Shifting the density of three strictly correlated dipoles on 7 sites of a triangular lattice

A finite lattice model has three dipoles, at most one per site. Along two unit vectors at 60°, the sites are A (1,0), B (0,1), C (1,1), D (2,1), E (0,2), F (1,2), G (0,3):

   A
  B C D
   E F
    G

The dipolar pair energy 200/r³ is rounded to w = 200, 38, 25, 11 at squared distances r² = 1, 3, 4, 7. For 0 ≤ x ≤ 0.8 the mean occupations are ρ = A x, B 0.4, C 0.2 + x, D 0.3, E 0.4, F 0.9 − x, G 0.8 − x. A plan is a mixture of configurations (lists of occupied sites) with these means, and V(x) is the least mean repulsion of any plan.

The pair energies are
    B   C   D   E   F   G
A 200 200  38  38  25  11
B     200  25 200  38  25
C         200 200 200  38
D              38 200  25
E                 200 200
F                     200

Lower bounds. For a potential u on the sites, let c be the least of repulsion minus summed u over the 35 configurations. Averaging over a plan gives V(x) ≥ c + Σ u_i ρ_i(x), a line of slope u_A + u_C − u_F − u_G. Each u below is optimal at the stated x, and a configuration that attains c is in brackets.
1. At x = 0, u = (0, 162, 337, 175, 499, 512, 337) has c = 263 − 1011 = −748 (AEF) and Σuρ = 1114.7 − 512x, so V ≥ 366.7 − 512x.
2. At x = 0.8, u = (364, 351, 526, 189, 189, 176, 0) has c = 600 − 1241 = −641 (ABC) and Σuρ = 536.3 + 714x, so V ≥ −104.7 + 714x.
3. Lines 1 and 2 cross at x ≈ 0.38, where u = (0, 136, 324, 136, 285, 285, 110) has c = 114 − 421 = −307 (ADE) and Σuρ = 618.5 − 71x, so V ≥ 311.5 − 71x.
4. Lines 1 and 3 cross at x ≈ 0.13, where u = (0, 162, 337, 175, 350, 363, 188) has c = 263 − 713 = −450 (AEF) and Σuρ = 801.8 − 214x, so V ≥ 351.8 − 214x.
5. Lines 2 and 3 cross at x ≈ 0.53, where u = (26, 40, 350, 26, 189, 175, 0) has c = 438 − 565 = −127 (ACE) and Σuρ = 326.9 + 201x, so V ≥ 199.9 + 201x.
6. Lines 3 and 4 cross at x ≈ 0.28, where u = (0, 149, 337, 149, 311, 324, 149) has c = 263 − 635 = −372 (AEF) and Σuρ = 706.9 − 136x, so V ≥ 334.9 − 136x.
7. Lines 3 and 5 cross at x ≈ 0.41, where u = (12, 26, 336, 26, 175, 175, 0) has c = 249 − 348 = −99 (ACG) and Σuρ = 312.9 + 173x, so V ≥ 213.9 + 173x.
8. Lines 2 and 5 cross at x ≈ 0.59, where u = (162, 176, 486, 162, 189, 175, 0) has c = 438 − 837 = −399 (ACE) and Σuρ = 449.3 + 473x, so V ≥ 50.3 + 473x.
9. Lines 4 and 6 cross at x ≈ 0.22, where u = (0, 162, 337, 149, 324, 337, 162) has c = 263 − 661 = −398 (AEF) and Σuρ = 739.4 − 162x, so V ≥ 341.4 − 162x.
10. Lines 3 and 6 cross at x = 0.36, where u = (0, 149, 337, 149, 311, 311, 136) has c = 263 − 622 = −359 (AEF) and Σuρ = 684.8 − 110x, so V ≥ 325.8 − 110x.
11. Lines 2 and 8 cross at x ≈ 0.64, where u = (312, 325, 487, 163, 189, 176, 0) has c = 263 − 813 = −550 (ABF) and Σuρ = 510.3 + 623x, so V ≥ −39.7 + 623x.
12. Lines 2 and 11 cross at x ≈ 0.71, where u = (351, 351, 513, 176, 189, 176, 0) has c = 600 − 1215 = −615 (ABC) and Σuρ = 529.8 + 688x, so V ≥ −85.2 + 688x.

Upper bounds. At both ends, and wherever the highest line changes, a plan attains it:
x = 0: 0.4 BFG + 0.2 CFG + 0.2 DEF + 0.1 DEG + 0.1 EFG costs 0.4·263 + 0.2·438 + 0.2·438 + 0.1·263 + 0.1·600 = 366.7.
Lines 1 and 4, x = 14.9/298 = 0.05: 0.4 BFG + 0.2 CFG + 0.15 DEF + 0.15 DEG + 0.05 AEF + 0.05 CEF costs 0.4·263 + 0.2·438 + 0.15·438 + 0.15·263 + 0.05·263 + 0.05·600 = 341.1.
Lines 4 and 9, x = 10.4/52 = 0.2: 0.3 BDG + 0.2 AEF + 0.2 CEF + 0.2 CFG + 0.1 BFG costs 0.3·75 + 0.2·263 + 0.2·600 + 0.2·438 + 0.1·263 = 309.
Lines 9 and 6, x = 6.5/26 = 0.25: 0.3 BDG + 0.25 AEF + 0.2 CFG + 0.15 CEF + 0.05 BCF + 0.05 BCG costs 0.3·75 + 0.25·263 + 0.2·438 + 0.15·600 + 0.05·438 + 0.05·263 = 300.9.
Lines 6 and 10, x = 9.1/26 = 0.35: 0.35 AEF + 0.2 CDG + 0.15 BCF + 0.15 BCG + 0.1 BDG + 0.05 CEF costs 0.35·263 + 0.2·263 + 0.15·438 + 0.15·263 + 0.1·75 + 0.05·600 = 287.3.
Lines 10 and 3, x = 14.3/39 = 11/30: 11/30 AEF + 0.2 CDG + 1/6 BCF + 1/6 BCG + 1/15 BDG + 1/30 CDE costs (11/30)·263 + 0.2·263 + (1/6)·438 + (1/6)·263 + (1/15)·75 + (1/30)·438 = 4282/15.
Lines 3 and 7, x = 97.6/244 = 0.4: 0.3 AEF + 0.2 BCF + 0.2 BCG + 0.2 CDG + 0.1 ADE costs 0.3·263 + 0.2·438 + 0.2·263 + 0.2·263 + 0.1·114 = 283.1.
Lines 7 and 5, x = 14/28 = 0.5: 0.3 BCF + 0.2 ACG + 0.2 ADE + 0.1 AEF + 0.1 BCG + 0.1 CDE costs 0.3·438 + 0.2·249 + 0.2·114 + 0.1·263 + 0.1·263 + 0.1·438 = 300.4.
Lines 5 and 8, x = 149.6/272 = 0.55: 0.35 BCF + 0.25 ADE + 0.2 ACG + 0.1 ACE + 0.05 BCG + 0.05 CDE costs 0.35·438 + 0.25·114 + 0.2·249 + 0.1·438 + 0.05·263 + 0.05·438 = 310.45.
Lines 8 and 11, x = 90/150 = 0.6: 0.3 BCF + 0.2 ACE + 0.2 ACG + 0.2 ADE + 0.1 BCD costs 0.3·438 + 0.2·438 + 0.2·249 + 0.2·114 + 0.1·425 = 334.1.
Lines 11 and 12, x = 45.5/65 = 0.7: 0.4 ACE + 0.3 BCD + 0.1 ABF + 0.1 ACF + 0.1 ACG costs 0.4·438 + 0.3·425 + 0.1·263 + 0.1·425 + 0.1·249 = 396.4.
Lines 12 and 2, x = 19.5/26 = 0.75: 0.4 ACE + 0.25 BCD + 0.15 ACF + 0.1 ABC + 0.05 ABD + 0.05 ACG costs 0.4·438 + 0.25·425 + 0.15·425 + 0.1·600 + 0.05·263 + 0.05·249 = 430.8.
x = 0.8: 0.4 ACE + 0.2 ABC + 0.2 BCD + 0.1 ACD + 0.1 ACF costs 0.4·438 + 0.2·600 + 0.2·425 + 0.1·438 + 0.1·425 = 466.5.
Mixing neighbouring plans attains it in between, so V is exact throughout. Its greatest sag below its end-to-end chord is 133.5, and relative to that the largest gap was 86% with 2 lines, 24% with 3 or 4, 8.9% with 5 to 7, 4.8% with 8 to 10 and 0.70% with 11.

At a kink two potentials are optimal, so their difference stops a combination of counts n from fluctuating:
x | slope | in every optimal plan
0.05 | −512 → −214 | n(EFG) = 2
0.2 | −214 → −162 | n(ABC) = 1
0.25 | −162 → −136 | n(ACD) = 1
0.35 | −136 → −110 | n(FG) = 1
11/30 | −110 → −71 | 2n(A) + n(BCD) = 2
0.4 | −71 → 173 | n(AC) = 1
0.5 | 173 → 201 | n(DFG) = 1
0.55 | 201 → 473 | n(EFG) = 1
0.6 | 473 → 623 | 149n(A) + 148n(B) − n(EG) = 148, and also n(AB) = 1
0.7 | 623 → 688 | 3n(A) + 2n(BC) + n(D) = 5, and also n(AD) = 1
0.75 | 688 → 714 | n(ACD) = 2
For any bias b between −512 and −214, V(x) − bx is least at x = 0.05.